The saturation field of a Heisenberg magnet on the infinite square–octagon lattice

Site i has spin sᵢ and spin vector Sᵢ (ħ = 1), for which its name also stands. Letters name the sites of a cell, subscripts give the cell's coordinates, and H is the sum of h over all translations. When −BΣᵢ Sᵢᶻ is added, the fully polarized state is a ground state exactly when B ≥ B*. Enclose B* for
  (a) h = 2a₀₀·b₀₀ + 2b₀₀·c₀₀ + 2c₀₀·d₀₀ + 2a₀₀·d₀₀ + a₁₀·c₀₀ + b₀₁·d₀₀, with all spins 1/2
  (b) h = 2a₀₀·b₀₀ + 2b₀₀·c₀₀ + 2c₀₀·d₀₀ + 2a₀₀·d₀₀ + a₁₀·c₀₀ + b₀₁·d₀₀, with all spins 3/2
  (c) h = 3a₀₀·b₀₀ + 3b₀₀·c₀₀ + 3c₀₀·d₀₀ + 3a₀₀·d₀₀ + 2a₁₀·c₀₀ + 2b₀₁·d₀₀, with all spins 1
  (d) h = a₀₀·b₀₀ + b₀₀·c₀₀ + c₀₀·d₀₀ + a₀₀·d₀₀ + a₁₀·c₀₀ + b₀₁·d₀₀, with all spins 1/2

(a) Put nᵢ = sᵢ − Sᵢᶻ ≥ 0 and let J be the couplings. Counted from the polarized state, the energy is Σ Jnᵢnⱼ + Σ (B − Σⱼ Jsⱼ)nᵢ plus the transverse exchange. With |A|² = A†A, that exchange is the cross part of W/2, where
  W = 2|a₀₀⁺ + b₀₀⁺|² + 2|b₀₀⁺ + c₀₀⁺|² + 2|c₀₀⁺ + d₀₀⁺|² + 2|a₀₀⁺ + d₀₀⁺|² + |c₀₀⁺ + a₁₀⁺|² + |d₀₀⁺ + b₀₁⁺|² + translates.
The rest of W is Σ κᵢSᵢ⁻Sᵢ⁺, and Sᵢ⁻Sᵢ⁺ = nᵢ(2sᵢ + 1 − nᵢ) ≤ 2sᵢnᵢ. Both W and Σ Jnᵢnⱼ are nonnegative and can be dropped. So no number of flips lowers the energy once B ≥ Σⱼ Jsⱼ + κᵢsᵢ at every site:
site | Σⱼ Jsⱼ | κᵢ | field
a | 5/2 | 2 + 2 + 1 = 5 | 5
b | 5/2 | 2 + 2 + 1 = 5 | 5
c | 5/2 | 2 + 2 + 1 = 5 | 5
d | 5/2 | 2 + 2 + 1 = 5 | 5
So B* ≤ 5.

One magnon, made by Σ uᵢSᵢ⁻, lowers the energy if B < Σ Jsᵢsⱼ(uᵢ − uⱼ)²/Σ sᵢuᵢ². With u = (1, −1, 1, −1), changing sign from cell to cell along x and y,
  B* ≥ [(5/2)·2²]/[2·1²] = 5. The bounds meet, so B* = 5.

(b) Now
  W = 2|a₀₀⁺ + b₀₀⁺|² + 2|b₀₀⁺ + c₀₀⁺|² + 2|c₀₀⁺ + d₀₀⁺|² + 2|a₀₀⁺ + d₀₀⁺|² + |c₀₀⁺ + a₁₀⁺|² + |d₀₀⁺ + b₀₁⁺|² + translates.
It is enough that B reach these fields:
site | Σⱼ Jsⱼ | κᵢ | field
a | 15/2 | 2 + 2 + 1 = 5 | 15
b | 15/2 | 2 + 2 + 1 = 5 | 15
c | 15/2 | 2 + 2 + 1 = 5 | 15
d | 15/2 | 2 + 2 + 1 = 5 | 15
So B* ≤ 15.

With u = (1, −1, 1, −1), changing sign from cell to cell along x and y,
  B* ≥ [(45/2)·2²]/[6·1²] = 15. The bounds meet, so B* = 15.

(c) Now
  W = 3|a₀₀⁺ + b₀₀⁺|² + 3|b₀₀⁺ + c₀₀⁺|² + 3|c₀₀⁺ + d₀₀⁺|² + 3|a₀₀⁺ + d₀₀⁺|² + 2|c₀₀⁺ + a₁₀⁺|² + 2|d₀₀⁺ + b₀₁⁺|² + translates.
It is enough that B reach these fields:
site | Σⱼ Jsⱼ | κᵢ | field
a | 8 | 3 + 3 + 2 = 8 | 16
b | 8 | 3 + 3 + 2 = 8 | 16
c | 8 | 3 + 3 + 2 = 8 | 16
d | 8 | 3 + 3 + 2 = 8 | 16
So B* ≤ 16.

With u = (1, −1, 1, −1), changing sign from cell to cell along x and y,
  B* ≥ [16·2²]/[4·1²] = 16. The bounds meet, so B* = 16.

(d) Now
  W = |a₀₀⁺ + b₀₀⁺|² + |b₀₀⁺ + c₀₀⁺|² + |c₀₀⁺ + d₀₀⁺|² + |a₀₀⁺ + d₀₀⁺|² + |c₀₀⁺ + a₁₀⁺|² + |d₀₀⁺ + b₀₁⁺|² + translates.
It is enough that B reach these fields:
site | Σⱼ Jsⱼ | κᵢ | field
a | 3/2 | 1 + 1 + 1 = 3 | 3
b | 3/2 | 1 + 1 + 1 = 3 | 3
c | 3/2 | 1 + 1 + 1 = 3 | 3
d | 3/2 | 1 + 1 + 1 = 3 | 3
So B* ≤ 3.

With u = (1, −1, 1, −1), changing sign from cell to cell along x and y,
  B* ≥ [(3/2)·2²]/[2·1²] = 3. The bounds meet, so B* = 3.